Weighted clusters for the SU(3) Heisenberg model on the bilayer honeycomb lattice, J = (1, 1)

SU(3) spins, each with three colours, sit on the infinite bilayer honeycomb lattice. Its 2D cell has four sites (A1 to A4), and A2(−1,0) is A2 shifted by (−1,0) cells. Each cell's eight bonds form two symmetry classes:
class 1, J₁ = 1: A1–A2, A1–A2(−1,0), A1–A2(0,−1), A3–A4, A3–A4(1,0), A3–A4(0,1) (in a layer, making separate nets)
class 2, J₂ = 1: A1–A4, A2–A3 (rungs, making dimers)
H = Σ J Pᵢⱼ counts each bond once. Pᵢⱼ swaps two sites' colours. Bound the ground-state energy per site, e.

Bounds are rounded outwards (lower ones down, upper ones up), and a tiny safety margin can shift even round values. Unless stated otherwise, gaps and percentages come from the printed numbers.

Let p₁, p₂ be the means of ⟨P⟩ over each class. Then e = 1.5 p₁ + 0.5 p₂. The contents of Young diagrams with at most three rows show 3p₁ + p₂ ≥ −2 on a four-arm star (A1, A2, A4, A2(−1,0), A2(0,−1)). Multiplying by 0.5 gives e ≥ −1.0000.

Any state bounds e from above. These repeat a unit along the given cell vectors, perhaps with commuting or disjoint gates on top, so that interval arithmetic can evaluate them on the infinite lattice.
optimized unit | repeated by | e ≤
four unentangled spins | (1,0) (0,1) | 10⁻⁶
two 10-site clusters | (2,−5) (1,0) | −0.4527
two 10-site clusters joined by four 3-site and four 2-site gates | (2,−5) (1,0) | −0.5386

For Anderson's cluster bound, spread one cell's total couplings, 6 for p₁ and 2 for p₂, over the matching terms in a cluster, to make an operator W. Averaged over its symmetry copies, ⟨W⟩ = 4e in the ground state, so e ≥ λ/4 for its lowest eigenvalue λ. The weights can be tuned, and other terms added with weights that cancel over equivalent places, since neither changes that average. These are five of 26 clusters tried with tuned weights, each the best trade-off of bound and simplicity in its size range, except IV, picked as a weaker contrast:
I, A1 with its four neighbours: A1, A4, A2, A2(−1,0), A2(0,−1)
II, A1 with its four neighbours and two further sites: A1, A2, A4, A2(−1,0), A2(0,−1), A3(−1,0), A3(0,−1)
III, a class-1 bond with its six neighbours: A1, A2, A3, A4, A1(1,0), A1(0,1), A2(−1,0), A2(0,−1)
IV, a class-2 bond with its six neighbours: A1, A4, A2, A3, A2(−1,0), A2(0,−1), A3(−1,0), A3(0,−1)
V, a square with six of its eight neighbours: A1, A2, A3, A4, A1(1,0), A1(0,1), A4(1,0), A4(0,1), A2(−1,0), A2(0,−1)

The table has certified lower bounds on e, with the number of free weights in brackets. The gap is from a row's best bound to the best trial state's energy, relative to 1.2053, that state's depth below the infinite-temperature energy 2/3.
cluster | sites | bonds by class | equal weights | tuned weights | added pair terms | added three-site terms | gap | seconds
I | 5 | 3+1 | −1.0001 | none free | none free | none free | 38% | <0.1
II | 7 | 5+3 | −1.1754 | −0.9980 (3) | −0.9963 (8) | −0.9573 (22) | 35% | 0.5
III | 8 | 6+2 | −1.1533 | −0.9583 (2) | −0.9047 (4) | −0.8693 (9) | 27% | 0.6
IV | 8 | 6+4 | −1.1064 | −0.9891 (1) | none free | −0.9549 (2) | 35% | 0.4
V | 10 | 8+4 | −1.0764 | −0.9151 (6) | −0.8672 (18) | not run | 27% | 2
On V, tuned weights close 30% of the gap from −1.0764 and added pair terms 8.9%.

Number the sites of V from 1 to 10. Each row's terms share its weight evenly.
for | terms | equal weight | mean in a ground state of that W | tuned weight
p₁ | 1–2 | 0.75 | −0.052 | 2.1
p₁ | 1–9, 1–10 | 1.5 | −0.885 | 1.31
p₁ | 2–5, 2–6 | 1.5 | −0.779 | 1.36
p₁ | 3–4 | 0.75 | −0.528 | 0.5
p₁ | 3–7, 3–8 | 1.5 | −0.654 | 0.73
p₂ | 1–4 | 0.5 | −0.036 | 0.72
p₂ | 2–3 | 0.5 | 0.288 | 0.97
p₂ | 5–7, 6–8 | 1 | −0.520 | 0.31
Equal weights let p₁ be −0.885 on 1–9 but −0.052 on the equivalent 1–2. Tuning gives these two terms the weights 0.66 and 2.1, and both means become −0.569 in a mixture of the tuned W's lowest states. For the Young diagrams [5,3,2], [4,3,3], [4,4,2], [6,2,2], [5,4,1], W's lowest levels are −3.6619, −3.6610, −3.5224, −3.4730, −3.3057, and no other sector goes below the least of them. With these rounded weights, interval Cholesky factorization proves W ≥ −3.6620, so e ≥ −0.9155. The table's −0.9151 comes from a separate certificate, with the weights tuned to seven decimals.

That optimum still tells apart operators that the lattice makes equivalent. Added terms equalize the sets (a), (b) and (c) in turn.
set | added terms | mean just before its turn | weight
(a) | P on 1–5, 1–6 | 0.397 | 0.257
(a) | P on 2–9, 2–10 | 0.437 | 0.295
(a) | P on 4–7, 4–8 | 0.110 | −0.242
(a) | P on 5–6 | −0.685 | −0.134
(a) | P on 7–8 | −0.195 | −0.131
(a) | P on 9–10 | −0.899 | −0.045
(b) | P on 1–3 | 0.490 | 0.168
(b) | P on 2–4 | 0.628 | 0.133
(b) | P on 2–7, 2–8 | 0.449 | −0.152
(b) | P on 3–5, 3–6 | 0.411 | −0.095
(b) | P on 4–9, 4–10 | 0.238 | −0.054
(c) | P on 1–7, 1–8 | 0.327 | 0.076
(c) | P on 3–9, 3–10 | 0.325 | 0.09
(c) | P on 4–5, 4–6 | 0.328 | 0.088
(c) | P on 5–8, 6–7 | 0.127 | −0.254
The eight earlier weights are now 1.451, 1.521, 1.753, 0.449, 0.826, 0.724, 1.031, 0.245. With this rounding, W ≥ −3.4698, so e ≥ −0.8675, a gain of 0.048. With unrounded weights, the three steps bring 79%, 9% and 12% of the gain. The table's −0.8672 comes from a separate certificate, with the weights tuned to seven decimals.

The best lower bound is the table's entry for V with added pair terms, whose certificate isn't printed. So −0.8672 ≤ e ≤ −0.5386, which is 0.5386 to 0.8672 below the unentangled state's 0.
uncertified mean | optimum of cluster V | best trial state | difference × coefficient in e
p₁ | −0.5272 | −0.3002 | 0.3405
p₂ | −0.1526 | −0.1767 | −0.0121
The last column adds up to 0.3284, which differs from cluster V's gap of 0.3286 owing to rounding.

Retuning cluster III, without added terms, at other values of J₂ gives these bounds, beside its uncertified means:
J₂ | e ≥ | p₁ | p₂
0.25 | −0.9235 | −0.63 | 0.16
0.5 | −0.9140 | −0.61 | −0.01
0.75 | −0.9238 | −0.58 | −0.15
1.25 | −1.0128 | −0.46 | −0.51
1.5 | −1.0805 | −0.45 | −0.55
2 | −1.2186 | −0.44 | −0.56